Exactly solvable pieces for the spin-1 Heisenberg model on the maple-leaf lattice, J = (1, 1/4, 1)

Spins 1 sit on the infinite maple-leaf lattice (3⁴.6). Its 2D cell has six sites (A1 to A6), and A4(0,−1) is A4 shifted by (0,−1) cells. Each cell's 15 bonds form three symmetry classes:
class 1, J₁ = 1: A1–A2, A1–A5, A2–A5, A3–A4, A3–A6, A4–A6 (making triangles)
class 2, J₂ = 1/4: A1–A4(0,−1), A2–A6, A3–A5(−1,0) (making dimers)
class 3, J₃ = 1: A1–A3(1,0), A1–A6(0,−1), A2–A3, A2–A4(0,−1), A4–A5(−1,0), A5–A6 (making hexagons)
H = Σ J Sᵢ·Sⱼ counts each bond once, with ħ = 1. Bound the ground-state energy per site, e.

Decimal bounds are rounded outwards (lower ones down, upper ones up). Gaps and percentages come from the printed numbers.

Let cₖ be the mean of ⟨S·S⟩ over class k. The classes have 1, 1/2 and 1 bonds per site, so e = c₁ + (1/8)c₂ + c₃. An operator inequality on a small piece, averaged over its symmetry copies, constrains c₁, c₂ and c₃ in any state. Minimizing e under such constraints gives a lower bound. A piece's sites are numbered as listed, and a sum of spins shares its letter with its quantum number.

Single bonds allow −2 ≤ c₁, c₂, c₃ ≤ 1, so e ≥ −17/4, with the optimum c = (−2, −2, −2).

Stars.
(a) On the four-arm star {A1, A2, A5, A3(1,0), A6(0,−1)}, K = S₂+S₃+S₄+S₅ and T = S₁+K give S₁·K = (1/2)T(T+1) − (1/2)K(K+1) − 1, with minimum −5 at (K, T) = (4, 3) (next −4 at (3, 2), then −3 at (2, 1)). Its bonds 1–2, 1–3 (class 1) and 1–4, 1–5 (class 3) give 2c₁ + 2c₃ ≥ −5, which the last optimum's −8 violates.
(b) On the five-arm star {A1, A2, A5, A3(1,0), A4(0,−1), A6(0,−1)}, K = S₂+…+S₆ and T = S₁+K give S₁·K = (1/2)T(T+1) − (1/2)K(K+1) − 1, with minimum −6 at (K, T) = (5, 4) (next −5 at (4, 3), then −4 at (3, 2)). Its bonds 1–2, 1–3 (class 1), 1–5 (class 2) and 1–4, 1–6 (class 3) give 2c₁ + c₂ + 2c₃ ≥ −6, which the last optimum's −10 violates.
By (a) and (b), e = (3/8)(2c₁ + 2c₃) + (1/8)(2c₁ + c₂ + 2c₃) ≥ −15/8 − 3/4 = −21/8, now at c = (−1, −1, −3/2).

Simplices.
(c) On the triangle {A1, A5, A3(1,0)}, T = S₁+S₂+S₃ gives S₁·S₂ + S₁·S₃ + S₂·S₃ = (1/2)T(T+1) − 3, with minimum −3 at T = 0 (next −2 at 1, then 0 at 2). Its bonds 1–2 (class 1), 2–3 (class 2) and 1–3 (class 3) give c₁ + c₂ + c₃ ≥ −3, which the last optimum's −7/2 violates.
By (a) and (c), e = (7/16)(2c₁ + 2c₃) + (1/8)(c₁ + c₂ + c₃) ≥ −35/16 − 3/8 = −41/16, now at c = (−1, −1/2, −3/2).

Complete multipartite pieces gain nothing, as c = (−1, −1/2, −3/2) still satisfies both inequalities kept for these pieces: 2c₁ + c₂ + c₃ ≥ −6, from equal weights on the square {A1, A2, A5, A4(0,−1)} (opposite corners first); and 2c₁ + 2c₃ ≥ −6, from equal weights on the square {A1, A4(1,0), A5, A3(1,0)} (opposite corners first).

Pieces with weighted inner bonds.
(d) On the tailed triangle {A1, A6(0,−1), A5, A3(1,0)}, K = S₃+S₄, L = S₂+K and T = S₁+L give 2S₁·L + S₃·S₄ = T(T+1) − L(L+1) + (1/2)K(K+1) − 4, with minimum −7 at (K, L, T) = (1, 2, 1) and (2, 3, 2) (next −6 at (0, 1, 0)). Its bonds 1–3 (class 1), 3–4 (class 2) and 1–2, 1–4 (class 3), counted with their weights, give 2c₁ + c₂ + 4c₃ ≥ −7, which the last optimum's −17/2 violates.
(e) On the 5-site piece {A1, A3(1,0), A6(0,−1), A2, A5}, K = S₄+S₅, L = S₂+S₃+K and T = S₁+L give 2S₁·L + S₄·S₅ = T(T+1) − L(L+1) + (1/2)K(K+1) − 4, with minimum −9 at (K, L, T) = (1, 3, 2) and (2, 4, 3) (next −8 at (0, 2, 1)). Its bonds 1–4, 1–5, 4–5 (class 1) and 1–2, 1–3 (class 3), counted with their weights, give 5c₁ + 4c₃ ≥ −9, which the last optimum's −11 violates.
(f) On the 5-site piece {A1, A6(0,−1), A5, A2, A3(1,0)}, K = S₄+S₅, L = S₃+K, M = S₂+L and T = S₁+M give 3S₁·M + S₃·K = (3/2)T(T+1) − (3/2)M(M+1) + (1/2)L(L+1) − (1/2)K(K+1) − 4, with minimum −13 at (K, L, M, T) = (2, 2, 3, 2) and (2, 3, 4, 3) (next −12 at (2, 1, 2, 1)). Its bonds 1–3, 1–4, 3–4 (class 1), 3–5 (class 2) and 1–2, 1–5 (class 3), counted with their weights, give 7c₁ + c₂ + 6c₃ ≥ −13, which the last optimum's −33/2 violates.
By (d), (e) and (f), e = (3/40)(2c₁ + c₂ + 4c₃) + (1/10)(5c₁ + 4c₃) + (1/20)(7c₁ + c₂ + 6c₃) ≥ −21/40 − 9/10 − 13/20 = −83/40, now at c = (−3/5, 1/5, −3/2).

Trial states give upper bounds.
Point the spins in a plane, with A1 at 0°, A2 at 120°, A3 at 295°, A4 at 175°, A5 at 240°, A6 at 55°, and turn them by 240° and 240° per cell along the two axes. Then c₁ = cos 120°, c₂ = cos 65° and c₃ = cos 175°, so e ≤ −1.4433.
Put A3 and A5 down and A1, A2, A4 and A6 up, reversing with each step along the second axis. Then 4 of 6, 1 of 3 and 6 of 6 bonds are antiparallel, so c = (−1/3, 1/3, −1) and e ≤ −31/24 < −1.2916.
On each antiparallel bond of class 1 or 3, with i up and j down, now apply exp(−2iθ SˣᵢSʸⱼ), and write s = sin θ, u = cos θ. These gates commute, and a partner of spin S shortens a site's mean spin by u^(2S). Summing 2S over a site's partners gives m = 6 (A1, A2, A4, A6) and 8 (A3, A5). With g = uᵐ⁻¹, a gated bond's ⟨S·S⟩ is multiplied by gᵢgⱼ + s(gᵢ + gⱼ), and any other's by u^(2S) for each partner that its ends don't share:
  c₁ = (1/3)u⁸ − (2/3)u¹² − (2/3)su⁵ − (2/3)su⁷
  c₂ = (1/3)u⁴ + (1/3)u⁸ − (1/3)u¹²
  c₃ = −(1/3)u¹⁰ − (2/3)u¹² − (4/3)su⁵ − (2/3)su⁷
At s = 0.18, c ≈ (−0.4724, 0.3307, −1.1578) and e ≤ −1.5888.

Each row keeps the pieces above it, except in the last column. Gaps run from the exact fractions above to the −1.5888 of the gated state, relative to its magnitude.
pieces added | inequalities kept for these pieces (the strongest for each left side) | e ≥ | gap | e ≥ from these and single bonds
single bonds | 6 | −4.2500 | 167% | −4.2500
stars | 13 | −2.6250 | 65% | −2.6250
simplices | 2 | −2.5625 | 61% | −3.0000
complete multipartite pieces | 2 | −2.5625 | 61% | −3.2500
pieces with weighted inner bonds | 114 | −2.0750 | 31% | −2.0750
The last column also rests on:
  3c₁ ≥ −3, from equal weights on the triangle {A1, A2, A5}
  for simplices, e = (7/8)c₃ + (1/8)(c₁ + c₂ + c₃) + (7/24)(3c₁) ≥ −7/4 − 3/8 − 7/8 = −3
  for complete multipartite pieces, e = (1/8)c₃ + (1/8)(2c₁ + c₂ + c₃) + (3/8)(2c₁ + 2c₃) ≥ −1/4 − 3/4 − 9/4 = −13/4
Of the inequalities kept in all rows together, 122 aren't printed above, as no bound in the table needs them.

So −2.0750 ≤ e ≤ −1.5888. The gated state leaves slack 1.7547 in (d), 2.0068 in (e) and 3.0771 in (f). Multiplied by 3/40, 1/10 and 1/20, that is 27%, 41% and 32% of the gap of 0.4862. With e ≤ −1.5888, single bonds and the lettered inequalities force c₁ ≤ 0.382; c₂ ≥ −1.613; c₃ ≤ 0.613.